A one-dimensional cluster ABC with contact forces

The real line holds one particle A of mass 1, one particle B of mass 2 and one particle C of mass 2. H = Σpᵢ²/2mᵢ + Σgᵢⱼδ(xᵢ − xⱼ) over three pairs (ħ = 1), where g(AB) = −4, g(AC) = −1 and g(BC) = −1. Is ABC stable, and where is the bottom E of its spectrum?

Decimal bounds, including those on the margin of stability, are rounded outwards (lower ones down, upper ones up). Percentages come from the printed bounds.

A pair of reduced mass μ has the cusp exp(−κ|x|), with κ = −μg: κ(AB) = 4 × 2/3 = 8/3, κ(AC) = 1 × 2/3 = 2/3 and κ(BC) = 1 × 1 = 1. So AB is bound at −½ × 8/3 × 4 = −16/3, AC is bound at −½ × 2/3 × 1 = −1/3 and BC is bound at −½ × 1 × 1 = −1/2.

Hall–Post: the internal kinetic energy is the sum of the pairs' relative ones with weights (mᵢ + mⱼ)/5, and each weight divides that pair's energy. That gives E ≥ −(16/3)/(3/5) − (1/3)/(3/5) − (1/2)/(4/5) = −725/72 ≥ −10.0695.

Barta: E is at least the least Hψ/ψ of any positive ψ. The product ψ of the three cusps cancels every δ, and decays in each gap at the rate a = Σκ of the pairs spanning it. With vᵢ = −∂ᵢ ln ψ/mᵢ, the three orderings up to reflection have
ordering | a | v | Hψ/ψ = −Σ½mv² | probability
ABC | 10/3, 5/3 | −10/3, 5/6, 5/6 | −50/9 − 25/36 − 25/36 = −125/18 | 11/26
ACB | 10/3, 11/3 | −10/3, −1/6, 11/6 | −50/9 − 1/36 − 121/36 = −161/18 | 5/26
BAC | 11/3, 5/3 | −11/6, 2, 5/6 | −121/36 − 2 − 25/36 = −109/18 | 5/13
The least value, in ACB, proves E ≥ −161/18 ≥ −8.9445. The probabilities go as 1/Πa, and averaging gives E ≤ −545/78 ≤ −6.9871.

The v need not be a gradient. Squaring ∂ᵢ + mᵢvᵢ proves E ≥ −max Σ½mv² whenever the separation speeds of two neighbours, before and after their exchange, add up to at least −2g: 8 for AB, 2 for AC and 2 for BC. The optimum rounds to this, with v reversed and negated in mirror images.
ordering | v | Σ½mv²
ABC | −3.36, 0.71, 0.96 | 7.0705
ACB | −2.97, −0.13, 1.62 | 7.05175
BAC | −2.02, 1.91, 1.07 | 7.04935
In ABC, for instance, AB has 4.07 + 3.93 = 8 with BAC and BC has 0.25 + 1.75 = 2 with ACB. Hence E ≥ −7.0705.

For an upper bound, let the rate in a gap depend freely on the two groups that it separates: a = 3.3 for A–BC, 3.8 for B–AC and 1.9 for C–AB.
ordering | probability | v | Σ½mv² | contacts Σga
ABC | 0.4222 | −3.3, 0.7, 0.95 | 6.838 | −13.2 − 1.9 = −15.1
ACB | 0.2111 | −3.3, −0.25, 1.9 | 9.118 | −3.3 − 3.8 = −7.1
BAC | 0.3667 | −1.9, 1.9, 0.95 | 6.318 | −15.2 − 1.9 = −17.1
The unrounded entries give E ≤ −7.0162, and sums of 3, 8 and 24 such functions give −7.0232, −7.0311 and −7.0339 (0.62 s).

Against E ≤ −7.0339, relative gaps are 43% for Hall–Post, 27% for Barta and 0.35% for the unrounded v, whose bound is −7.0587 (8 ms). Uncertified, the optimum's multipliers (and the trial state) give probability 0.412 (0.415) to ABC, 0.342 (0.358) to BAC and 0.246 (0.227) to ACB, while ⟨δ⟩ is 2.77 (2.76) for AB, 1.46 (1.42) for AC and 1.59 (1.60) for BC.

Thresholds are −16/3 for C + AB, −1/2 for A + BC and −1/3 for B + AC. So ABC is stable, by at least 1.7005 and at most 1.7254, against C + AB.